A ladder of bounds on the lowest ¹A₁′, ³E′ and ¹E′ levels of He₄⁶⁺ (centred triangle, R = 2 bohr)

Two electrons move in the continuum around fixed nuclei: He(2), He(3) and He(4) form an equilateral triangle, at a distance R from He(1) at its centre, where R = 2. In atomic units Ĥ = h₁ + h₂ + 1/r₁₂, with h = −∇²/2 − 2/r_He(1) − 2/r_He(2) − 2/r_He(3) − 2/r_He(4). Energies omit the nuclear repulsion, 3·4/2 + 3·4/3.464 ≈ 9.464. The point group is D3h, with He(1) at (0, 0, 0), He(2) at (2.00, 0, 0), He(3) at (−1.00, 1.73, 0) and He(4) at (−1.00, −1.73, 0). In each of the sectors ¹A₁′ (totally symmetric), ³E′ (transforming like x) and ¹E′, the levels are E₀ ≤ E₁ ≤ …, with each multiplet counted once. Enclose E₀.

Bounds are rounded outwards (lower ones and ρ down, upper ones up). Percentage gaps come from the printed numbers.

The simplest bound unites the centres. With the hydrogen-like g_A = −∇²/2 − 8/r_A, h = (1/4)g_He(1) + (1/4)g_He(2) + (1/4)g_He(3) + (1/4)g_He(4), so dropping the repulsion and filling each g's shells gives at least −64 for singlets (1s²) and −40 for triplets (1s 2s). The states of h below −1.82 are counted by the eigenvalues above 1 of its Birman–Schwinger kernel. Expanding that in 1540 Sturmians, with a bound on the rest, shows that eigenvalue number 19 is at most 0.971, so there are only 18: 5×a₁′ + 4×e′ + 2×a₂″ + e″ + a₂′. Gaussian orbitals |i⟩ approximate those, and e′ + a₁′ more allow for correlation. Bounds on their residuals prove h ≥ Σ eᵢ|i⟩⟨i| − 1.82(1 − P), where P projects on all 21. These are the main ones used below, with their radius about the centre of charge, their mean inverse distance from each kind of centre (which shows where they sit) and their e:

orbital | √⟨r²⟩ | ⟨1/r_He(1)⟩ | ⟨1/r_He(2)⟩ | e
1a₁′ | 0.971 | 1.88 | 0.53 | −5.043
1e′ | 2.01 | 0.55 | 0.86 | −4.200
2a₁′ | 2.01 | 0.80 | 0.85 | −4.017
2e′ | 1.9 | 0.69 | 0.52 | −2.834
3e′ | 2.6 | 0.55 | 0.45 | −2.215

¹A₁′ has 6·7/2 (a₁′⊗a₁′) + 5·6/2 (e′⊗e′) + 2·3/2 (a₂″⊗a₂″) + 1·2/2 (e″⊗e″) + 1·2/2 (a₂′⊗a₂′) = 41 configurations. ³E′ has 6·5 (a₁′⊗e′) + 5·4/2 (e′⊗e′) + 5·1 (e′⊗a₂′) + 2·1 (a₂″⊗e″) = 47 configurations. ¹E′ has 6·5 (a₁′⊗e′) + 5·6/2 (e′⊗e′) + 5·1 (e′⊗a₂′) + 2·1 (a₂″⊗e″) + 1·2/2 (e″⊗e″) = 53 configurations. Without repulsion a configuration has its bare energy, the sum of its e. A state with an electron outside P is only known to lie above −5.043 − 1.82 = −6.863, a ceiling on every bound from these orbitals. Bazley's projection restores part of the repulsion: by Cauchy–Schwarz, 1/r₁₂ is at least the operator that is (Q r₁₂ Q)⁻¹ on a set Q of configurations and 0 elsewhere, so that replacement lowers every level.

Alone in Q, a configuration is lifted by 1/⟨r₁₂⟩, which is less than its true ⟨1/r₁₂⟩, while the others stay at their bare energies. The lowest few are:

sector | configuration | bare | ⟨r₁₂⟩ | bare + 1/⟨r₁₂⟩ | ⟨1/r₁₂⟩
¹A₁′ | (1a₁′)² | −5.043 − 5.043 = −10.086 | 1.216 | −9.26 | 1.15
¹A₁′ | 1a₁′ 2a₁′ | −5.043 − 4.017 = −9.060 | 2.016 | −8.56 | 0.743
¹A₁′ | (1e′)² | −4.200 − 4.200 = −8.400 | 1.865 | −7.86 | 0.931
¹A₁′ | (2a₁′)² | −4.017 − 4.017 = −8.034 | 2.553 | −7.64 | 0.632
³E′ | 1a₁′ 1e′ | −5.043 − 4.200 = −9.243 | 2.240 | −8.80 | 0.499
³E′ | 1e′ 2a₁′ | −4.200 − 4.017 = −8.217 | 3.216 | −7.91 | 0.346
³E′ | 1a₁′ 2e′ | −5.043 − 2.834 = −7.877 | 2.022 | −7.38 | 0.581
³E′ | 1a₁′ 3e′ | −5.043 − 2.215 = −7.258 | 2.561 | −6.87 | 0.481
¹E′ | 1a₁′ 1e′ | −5.043 − 4.200 = −9.243 | 1.984 | −8.74 | 0.613
¹E′ | (1e′)² | −4.200 − 4.200 = −8.400 | 2.562 | −8.01 | 0.628
¹E′ | 1e′ 2a₁′ | −4.200 − 4.017 = −8.217 | 1.904 | −7.69 | 0.896
¹E′ | 1a₁′ 2e′ | −5.043 − 2.834 = −7.877 | 1.892 | −7.35 | 0.704

With Q made of all configurations of the lowest orbitals (22 s in all), each sector's first two levels are bounded as follows:

orbitals | size of Q in ¹A₁′ | E₀ ≥ | E₁ ≥ | size of Q in ³E′ | E₀ ≥ | E₁ ≥ | size of Q in ¹E′ | E₀ ≥ | E₁ ≥
1 | 1 | −9.264 | −9.060 | 0 | −9.243 | −8.217 | 0 | −9.243 | −8.400
3 | 2 | −9.257 | −9.060 | 1 | −8.797 | −8.217 | 2 | −8.732 | −8.217
4 | 4 | −9.236 | −8.449 | 2 | −8.789 | −7.893 | 3 | −8.729 | −8.031
5 | 5 | −9.233 | −8.449 | 2 | −8.789 | −7.893 | 3 | −8.729 | −8.031
8 | 10 | −9.216 | −8.435 | 7 | −8.781 | −7.890 | 9 | −8.721 | −8.024
13 | 15 | −9.211 | −8.431 | 16 | −8.773 | −7.881 | 20 | −8.707 | −8.018
18 | 30 | −9.208 | −8.410 | 32 | −8.772 | −7.879 | 37 | −8.706 | −8.018
20 | 35 | −9.202 | −8.405 | 42 | −8.770 | −7.878 | 48 | −8.705 | −8.017
21 | 41 | −9.193 | −8.383 | 47 | −8.770 | −7.878 | 53 | −8.705 | −8.017

For a normalized ψ of K symmetrized correlated Gaussians, λ = ⟨Ĥ⟩ is an upper bound and r = (Ĥ − λ)ψ is the residual. If λ < ρ ≤ E₁, then (Ĥ − E₀)(Ĥ − ρ) ≥ 0, which gives Temple's E₀ ≥ λ − ‖r‖²/(ρ − λ). Even with half its kinetic energy, h is certified to stay above −8.4. So with T the electrons' kinetic energy and any s > 0, Ĥ + c ≥ (T + s)/2 for c = 16.8 + s/2. Dividing the product by Ĥ + c discounts the residual's short wavelengths, and gives the weighted bound E₀ ≥ λ − μ(ρ + c)/(ρ − λ) for a certified μ ≥ 2⟨r|(T + s)⁻¹|r⟩. Both norms are rounded up far enough to cover the rounding of λ.

¹A₁′ has ρ = −8.383, s = 5 and c = 19.3:

K | λ | ‖r‖² | μ | Temple's bound | weighted bound | seconds
2 | −8.886 | 6.84 | 0.237 | −22.5 | −14.030 | 0.1
4 | −9.038 | 6.24 | 0.142 | −18.57 | −11.405 | 0.4
8 | −9.110 | 4.73 | 0.0552 | −15.62 | −9.939 | 0.9
16 | −9.133 | 2.77 | 0.0134 | −12.83 | −9.329 | 1.9
32 | −9.1383 | 1.23 | 0.00181 | −10.77 | −9.1645 | 4.6
64 | −9.13910 | 0.479 | 0.000191 | −9.773 | −9.14186 | 15
128 | −9.139173 | 0.213 | 1.73×10⁻⁵ | −9.421 | −9.139423 | 48

In the last row ρ − λ = 0.756173, so the weighted bound subtracts 1.73×10⁻⁵·10.917/0.756173 ≤ 0.000250.

³E′ has ρ = −7.878, s = 5 and c = 19.3:

K | λ | ‖r‖² | μ | Temple's bound | weighted bound | seconds
2 | −8.364 | 8.87 | 0.460 | −26.7 | −19.175 | 0.2
4 | −8.626 | 8.59 | 0.214 | −20.2 | −11.894 | 0.4
8 | −8.719 | 5.43 | 0.0610 | −15.18 | −9.548 | 0.9
16 | −8.750 | 3.07 | 0.0136 | −12.28 | −8.929 | 1.9
32 | −8.7563 | 1.56 | 0.00235 | −10.54 | −8.7869 | 5.2
64 | −8.75736 | 0.757 | 0.000273 | −9.619 | −8.76091 | 16
128 | −8.757471 | 0.252 | 2.68×10⁻⁵ | −9.045 | −8.757820 | 50

In the last row ρ − λ = 0.879471, so the weighted bound subtracts 2.68×10⁻⁵·11.422/0.879471 ≤ 0.000349.

¹E′ has ρ = −8.017, s = 5 and c = 19.3:

K | λ | ‖r‖² | μ | Temple's bound | weighted bound | seconds
2 | −8.305 | 9.36 | 0.449 | −40.9 | −25.896 | 0.2
4 | −8.570 | 7.92 | 0.153 | −22.9 | −11.692 | 0.4
8 | −8.647 | 5.57 | 0.0559 | −17.49 | −9.649 | 0.7
16 | −8.676 | 3.48 | 0.0151 | −13.96 | −8.935 | 1.4
32 | −8.6825 | 1.78 | 0.00277 | −11.36 | −8.7295 | 3.9
64 | −8.68369 | 0.631 | 0.000328 | −9.631 | −8.68925 | 14
128 | −8.683831 | 0.262 | 3.60×10⁻⁵ | −9.077 | −8.684441 | 46

In the last row ρ − λ = 0.666831, so the weighted bound subtracts 3.60×10⁻⁵·11.283/0.666831 ≤ 0.000610.

Here are the lower bounds together. In brackets is each one's gap to the best upper bound, relative to the ionization energy (the ion's ground energy, from a separate trial function, less this level's upper bound: −5.041 + 9.139 = 4.098 for ¹A₁′, −5.041 + 8.757 = 3.716 for ³E′, −5.041 + 8.683 = 3.642 for ¹E′).

method | ¹A₁′ | ³E′ | ¹E′
united centres | −64 (1339%) | −40 (841%) | −64 (1519%)
bare | −10.086 (23%) | −9.243 (13%) | −9.243 (15%)
Bazley, one configuration | −9.264 (3.0%) | −8.797 (1.1%) | −8.739 (1.5%)
Bazley, 21 orbitals | −9.193 (1.3%) | −8.770 (0.34%) | −8.705 (0.58%)
Temple | −9.421 (6.9%) | −9.045 (7.7%) | −9.077 (11%)
weighted | −9.139423 (0.0061%) | −8.757820 (0.0094%) | −8.684441 (0.017%)
E₀ ∈ | [−9.139423, −9.139173] | [−8.757820, −8.757471] | [−8.684441, −8.683831]

³E′ − ¹A₁′ is in [0.381353, 0.381952], and the first row whose bound on ³E′ proves that order is "Bazley, one configuration". ¹E′ − ¹A₁′ is in [0.454732, 0.455592], and the first row whose bound on ¹E′ proves that order is "Bazley, one configuration". Adding at least 9.464 for the centres puts ¹A₁′ above 0.324, at least 4.324 above separated ground-state He⁺ + He⁺ + He²⁺ + He²⁺ (−2 − 2 = −4). Adding at least 9.464 for the centres puts ³E′ above 0.706, at least 4.706 above separated ground-state He⁺ + He⁺ + He²⁺ + He²⁺. The lowest triplet is ³E′, as the same methods give ³A₁′ ≥ −8.572, ³A₂′ ≥ −8.082, ³A₂″ ≥ −7.475 and at least −6.956 in every other sector. The last trial functions have these means, which are not bounds (Σ runs over the electrons, and equivalent centres are averaged):

state | kinetic energy | r₁₂ | 1/r₁₂ | Σ1/r_He(1) | Σ1/r_He(2)
¹A₁′ | 3.078 | 1.76 | 0.753 | 2.907 | 1.193
³E′ | 3.835 | 2.38 | 0.466 | 2.301 | 1.409
¹E′ | 4.031 | 2.22 | 0.515 | 2.426 | 1.396